Rydberg blockade on a king's graph with vacancies (17 atoms), at detuning Δ = 1.5

17 atoms sit on a square grid of spacing 1 (dots are empty):
  1  2  .  3  4
  5  6  7  .  8
  9 10 11 12 13
 14  . 15 16 17
A radius of 1.6 blockades 38 pairs. No such pair may be doubly excited. In units of half the Rabi frequency, H = −Σ σˣᵢ − Δk on the allowed configurations, where k counts excited atoms and Δ = 1.5. Bound the lowest energy E₀.

Bounds, including those on Hψ/ψ, ⟨k⟩ and the cliques' levels, are rounded outwards (lower ones down, upper ones up). Widths come from the printed bounds.

Keeping the blockade only inside the cliques {1,2,5,6}, {3,4,8}, {7,11}, {9,10,14}, {12,13,16,17}, {15} enlarges the space, which can only lower the energy. Each clique is then a superatom whose drive grows as √size, with lowest level −(1.5 + √(2.25 + 4×4))/2 > −2.887, −(1.5 + √(2.25 + 4×3))/2 > −2.638, −(1.5 + √(2.25 + 4×2))/2 > −2.351 and −(1.5 + √(2.25 + 4×1))/2 = −2, so E₀ ≥ −2×2.887 − 2×2.638 − 2.351 − 2 = −15.401.

Off-diagonal elements are ≤ 0, so E₀ ≥ min Hψ/ψ for any ψ > 0 (Barta). The N(k) configurations with k excitations leave at most F(k) atoms free to be excited. Take ψ = 0.91ᵏ. Then Hψ/ψ (last column) is lowest for an excited set that leaves the most free:
k | N | such a set | its free atoms | F | −k/0.91 − 1.5k − 0.91F ≥
0 | 1 | {} | {1…17} | 17 | −15.47
1 | 17 | {4} | {1,2,5,6,7,9…17} | 14 | −15.34
2 | 98 | {4,14} | {1,2,5,6,7,11,12,13,15,16,17} | 11 | −15.21
3 | 238 | {14,15,17} | {1…8} | 8 | −15.08
4 | 247 | {4,13,14,15} | {1,2,5,6,7} | 5 | −14.95
5 | 94 | {1,4,7,9,15} | {13,17} | 2 | −14.82
6 | 9 | {1,4,7,9,13,15} | {} | 0 | −15.6
So this ψ gives E₀ ≥ −15.60. From above, ψ = 1.1ᵏ weights the rows by N×1.21ᵏ ≈ 1, 20.6, 143, 422, 529, 244, 28.2. The unrounded weights give ⟨k⟩ ≥ 3.658, so E₀ ≤ −(1.5 + 2/1.1)⟨k⟩ ≤ −12.13.

Now let ψ be any function of k. Barta gives E₀ ≥ −15.02 if every ratio r(k) = ψ(k+1)/ψ(k) has F(k)r(k) ≤ 15.02 − 1.5k − k/r(k−1). Rounding each down:
  r(0) = 15.02/17 → 0.883
  r(1) = (15.02 − 1.5 − 1/0.883)/14 → 0.884
  r(2) = (15.02 − 3 − 2/0.884)/11 → 0.887
  r(3) = (15.02 − 4.5 − 3/0.887)/8 → 0.892
  r(4) = (15.02 − 6 − 4/0.892)/5 → 0.907
  r(5) = (15.02 − 7.5 − 5/0.907)/2 → 1.003
and finally 15.02 − 9 − 6/1.003 ≈ 0.038 ≥ 0. This is a tridiagonal eigenproblem with squared off-diagonals (k+1)F(k) = 17, 28, 33, 32, 25, 12. Rayleigh's upper bound replaces F(k) by its mean (k+1)N(k+1)/N(k), giving 17, 2²×98/17 ≈ 23.1, 3²×238/98 ≈ 21.9, 4²×247/238 ≈ 16.6, 5²×94/247 ≈ 9.51, 6²×9/94 ≈ 3.45.

Barta's and Rayleigh's bounds, each optimized separately, with parameters counted after symmetry and widths relative to the 4.1824 that driving provably gains below −9:
  ψ(k), from the two tridiagonal eigenvalues (6 parameters): [−15.0154, −12.2483], 66%
  a factor per excited atom (17 parameters): [−14.3230, −13.1372], 28%
  × a function of k (22 parameters): [−13.8809, −13.1423], 18%
  × a factor per free atom (35 parameters, 0.4 s): [−13.3575, −13.1783], 4.3%
  × pair factors at distance 2 in the blockade graph (72 parameters, 0.9 s): [−13.3033, −13.1794], 3.0%
  eigenvector (all 704 configurations): [−13.1825, −13.1824]

Eigenvectors also give E₀ ≥ −12.1331 at Δ = 1.25 and −14.3038 at 1.75. By concavity in Δ, the ground state's ⟨k⟩ lies between 4(13.1824 − 12.1331) = 4.1972 and 4(14.3038 − 13.1824) = 4.4856.